TM gap above band 4 of a rectangular photonic crystal of square rods, with plane group pg

Light in the plane of an infinite crystal obeys −∇²E = (2πν)² εE, for the field perpendicular to the plane, where ν is 1 over the vacuum wavelength. The cell is spanned by perpendicular vectors of lengths 1 and 1.25. With centres in fractional coordinates, ε = 16 in squares of side 0.14 (parallel to the axes) centred at (0.15, 0.15) and (0.85, 0.65); ε = 16 in squares of side 0.28 (parallel to the axes) centred at (1/2, 0.35) and (1/2, 0.85); and ε = 2 elsewhere. Bound max ν₄(k) and min ν₅(k) over the Brillouin zone.

Bounds, including that on |k|, are rounded outwards (lower ones down, upper ones up). So are the percentages that bound gap/midgap, which come from the printed bounds on ν.

Wave vectors are listed in the reciprocal basis, so exp(2πi G·r) is periodic for integers G = (h, j), and |G|² = h² + 0.64j². The squares fill f = 2×0.14²/1.25 ≈ 0.03136 and 2×0.28²/1.25 ≈ 0.1254 of the cell. So ε has mean 4.195 and Fourier coefficients 14 × Σ f F S, where F is the product of sin x/x at x = π × side × each Cartesian component of G, and S is the mean of exp(−2πi G·r) over the centres. These are the first few, with each entry calculated from unrounded values:

G | G² | F | S | coefficient
(0, 1) | 0.64 | 0.979, 0.919 | 0, 0 | 0
(1, 0) | 1 | 0.968, 0.876 | 0.588, −1 | −1.288
(1, 1) | 1.64 | 0.948, 0.805 | −0.655 − 0.476i, 0 | −0.272 − 0.198i
(0, 2) | 2.56 | 0.919, 0.701 | −0.309 − 0.951i, −0.309 + 0.951i | −0.505 + 0.787i
(1, 2) | 3.56 | 0.890, 0.614 | −0.182 − 0.559i, 0.309 − 0.951i | 0.262 − 1.244i
(2, 0) | 4 | 0.876, 0.558 | −0.309, 1 | 0.862
(2, 1) | 4.64 | 0.858, 0.513 | −0.769 − 0.559i, 0 | −0.290 − 0.211i

Write [g] for a function's matrix in the kept plane waves. Ritz's method, with [ε], gives upper bounds. By Cauchy–Schwarz, multiplication by a positive g is at least the operator that is [1/g]⁻¹ on those waves and 0 on the rest. Apply that to g = c − ε, with a constant c > 16. The omitted waves then decouple and see ε = c. So replacing [ε] by c − [1/g]⁻¹ gives lower bounds, so long as each omitted wave has |k + G|² ≥ cν².

Symmetry and time reversal leave 1/4 of the zone, a quadrilateral with corners Γ = (0, 0), Y = (0, 1/2), X = (1/2, 0) and S = (1/2, 1/2). There |k| ≤ 0.6404, so c = (least omitted |G| − 0.6404)²/0.59², rounded down, serves up to ν = 0.59. Where a coarse search puts the edges:

waves | next G² | c | ν₄ at X | ν₅ at X | time
15 | 4 | 5.31 | ≤ 0.492, no lower bound | ≤ 0.524, no lower bound | 4 ms
47 | 11.56 | 21.8 | [0.403, 0.468] | [0.444, 0.494] | 15 ms
133 | 35.24 | 80.5 | [0.4546, 0.4597] | [0.4835, 0.4882] | 87 ms
353 | 89.96 | 224 | [0.4579, 0.4592] | [0.48661, 0.48756] | 1.1 s

With 353 waves, the symmetry points and corners have:

k | vacuum ν² | ν₄ | ν₅
Γ | 0, 16/25 (×2), 1 (×2) | [0.421, 0.423] | [0.513, 0.515]
Y | 4/25 (×2), 29/25 (×4) | [0.430, 0.432] | [0.548, 0.550]
X | 1/4 (×2), 0.89 (×4) | [0.457, 0.460] | [0.486, 0.488]
S | 0.41 (×4), 1.69 (×4) | [0.358, 0.360] | [0.546, 0.548]

The quadratic form is convex in k. So on a triangle, the top Ritz value in the centre's four lowest states is greatest at a corner, and bounds ν₄ from above. Five triangles give ν₄ ≤ 0.4770:

corners | its ν there
Γ, Y, S | 0.4760, 0.4637, 0.4336
Γ, (1/4, 0), (1/4, 1/4) | 0.4449, 0.4351, 0.4477
(1/4, 0), X, (1/4, 1/4) | 0.4382, 0.4727, 0.4386
(1/4, 1/4), X, (1/2, 1/4) | 0.4343, 0.4770, 0.4310
(1/4, 1/4), (1/2, 1/4), S | 0.4485, 0.4248, 0.3671

For ν₅, take the lower-bound form, replace it by its tangent in k at the centre, and add a large penalty, of rank four, on its own four lowest states there. The least eigenvalue is then at most ν₅², and concave in k, so it's least at a corner. Five triangles give ν₅ ≥ 0.4709:

corners | its ν there
Γ, Y, S | 0.4741, 0.5242, 0.4725
Γ, (1/4, 0), (1/4, 1/4) | 0.4941, 0.5101, 0.5039
(1/4, 0), X, (1/4, 1/4) | 0.5092, 0.4709, 0.5089
(1/4, 1/4), X, (1/2, 1/4) | 0.5082, 0.4735, 0.4984
(1/4, 1/4), (1/2, 1/4), S | 0.5011, 0.5029, 0.5384

Now bisect the worst cell repeatedly, each half keeping its parent's bound if that is better.

triangles | max ν₄ ≤ | min ν₅ ≥ | gap/midgap ≥ | time
2 + 2 | 0.4789 | 0.4604 | not proved | 0.5 s
5 + 5 | 0.4770 | 0.4709 | not proved | 1.8 s
20 + 20 | 0.4597 | 0.4862 | 5.6% | 7.4 s
80 + 80 | 0.4592 | 0.4866 | 5.7% | 31 s

So 0.4592 < ν < 0.4866 has no TM mode. Conversely ν₄ ≥ 0.4579 at X and ν₅ ≤ 0.48756 there too, which encloses both edges and limits the ratio to 6.3%. Before rounding, the cutoff's uncertainty in those two levels makes up nearly all of the enclosures' combined width. Those two Ritz states hold 71% and 61% of their electric energy where ε = 16.

TE modes fill this gap: band 3 runs from below 0.403 at S to above 0.58 at Y.

With 147 waves and other sizes:

side | max ν₄ | min ν₅
0.11, 0.25 | [0.502, 0.513] | [0.521, 0.529]
0.13, 0.27 | [0.468, 0.476] | [0.494, 0.502]
0.15, 0.29 | [0.438, 0.445] | [0.468, 0.476]
0.17, 0.31 | [0.411, 0.418] | [0.445, 0.451]